A Coulomb centre in an anisotropic trap

(a) A particle in three dimensions has H = p₁² + p₂² + (9/4)p₃² − 2/r + z²/16, with ħ = 1 and momenta p₁, p₂, p₃ along x, y, z. Enclose its lowest energy E₀.
(b) As in (a), with H = p₁² + p₂² + 4p₃² − 2/r + z²/16.

Bounds are rounded outwards (lower ones down, upper ones up). Gaps and percentages come from the rounded numbers as printed.

(a) Split the coefficient of pᵢ² as sᵢ² + tᵢ². Expanding Σ‖(sᵢ∂ᵢ + κxᵢ/r)ψ‖² ≥ 0 gives Σsᵢ²pᵢ² ≥ (κ/r)Σsᵢ(1 − xᵢ²/r²) − κ², and the last sum is at least that of the two smallest sᵢ, so κ can be set to cancel the Coulomb term. The rest of each kinetic term goes to the trap, as t²p² + w²x² ≥ tw.

All of the kinetic energy: s = (1, 1, 3/2) needs κ = 2/(1 + 1) = 1, so E₀ ≥ −1.

One share for all axes: s = (24/25, 24/25, 36/25) leaves t = (7/25, 7/25, 21/50), and needs κ = 2/(24/25 + 24/25) = 25/24, so E₀ ≥ −625/576 + 21/200 > −0.981.

A share for each axis: s = (1, 1, 6/5) leaves t = (0, 0, 9/10), and needs κ = 2/(1 + 1) = 1, so E₀ ≥ −1 + 9/40 = −31/40 = −0.775.

A radial state sees the averages over the axes, (17/12)(−∇² + V) with V = r²/68 − 24/(17r); call the bracket's lowest level ε. The state ψ = e^(−ar) has ⟨rⁿ⁺¹⟩/⟨rⁿ⟩ = (n + 3)/(2a), and kinetic energy a². So ⟨−∇² + V⟩ = a² + 3/(68a²) − 24a/17, which has a minimum near a = 0.794, and a = 3/4 gives ε ≤ 9/16 + 4/51 − 18/17 = −341/816 < −0.417. Hence, from the unrounded value, E₀ ≤ (17/12)ε ≤ −341/576 < −0.592.

So −0.775 ≤ E₀ ≤ −0.592, a gap of 20% of the kinetic energy (0.925). Numerically (uncertified) E₀ ≈ −0.6255. On the same scale the lower bounds −1.000, −0.981 and −0.775 miss it by 40%, 38% and 16%, and the upper by 3.6%.

(b) All of the kinetic energy: s = (1, 1, 2) needs κ = 2/(1 + 1) = 1, so E₀ ≥ −1.

One share for all axes: s = (24/25, 24/25, 48/25) leaves t = (7/25, 7/25, 14/25), and needs κ = 2/(24/25 + 24/25) = 25/24, so E₀ ≥ −625/576 + 7/50 > −0.946.

A share for each axis: s = (1, 1, 6/5) leaves t = (0, 0, 8/5), and needs κ = 2/(1 + 1) = 1, so E₀ ≥ −1 + 2/5 = −3/5 = −0.6.

A radial state sees the averages over the axes, 2(−∇² + V) with V = r²/96 − 1/r; call the bracket's lowest level ε. Take ψ = (1 + r/3)φ with φ = e^(−5r/6), so that ψ′/φ = −5r/18 − 1/2. Averaging over the normalized φ², ⟨rⁿ⁺¹⟩/⟨rⁿ⟩ = 3(n + 3)/5, so ⟨1/r⟩ = 5/6, ⟨r⟩ = 9/5, ⟨r²⟩ = 108/25, ⟨r³⟩ = 324/25 and ⟨r⁴⟩ = 5832/125. Then
  norm = ⟨r²/9 + 2r/3 + 1⟩ = 12/25 + 6/5 + 1 = 67/25
  kinetic = ⟨25r²/324 + 5r/18 + 1/4⟩ = 1/3 + 1/2 + 1/4 = 13/12
  potential = ⟨r⁴/864 + r³/144 + r²/96 − r/9 − 2/3 − 1/r⟩ = 27/500 + 9/100 + 9/200 − 1/5 − 2/3 − 5/6 = −1511/1000
and ε ≤ (13/12 − 1511/1000)/(67/25) = −1283/8040 < −0.159. Hence, from the unrounded value, E₀ ≤ 2ε ≤ −1283/4020 < −0.319.

So −0.600 ≤ E₀ ≤ −0.319, a gap of 33% of the kinetic energy (0.859). Numerically (uncertified) E₀ ≈ −0.3845. On the same scale the lower bounds −1.000, −0.946 and −0.600 miss it by 72%, 65% and 25%, and the upper by 7.6%.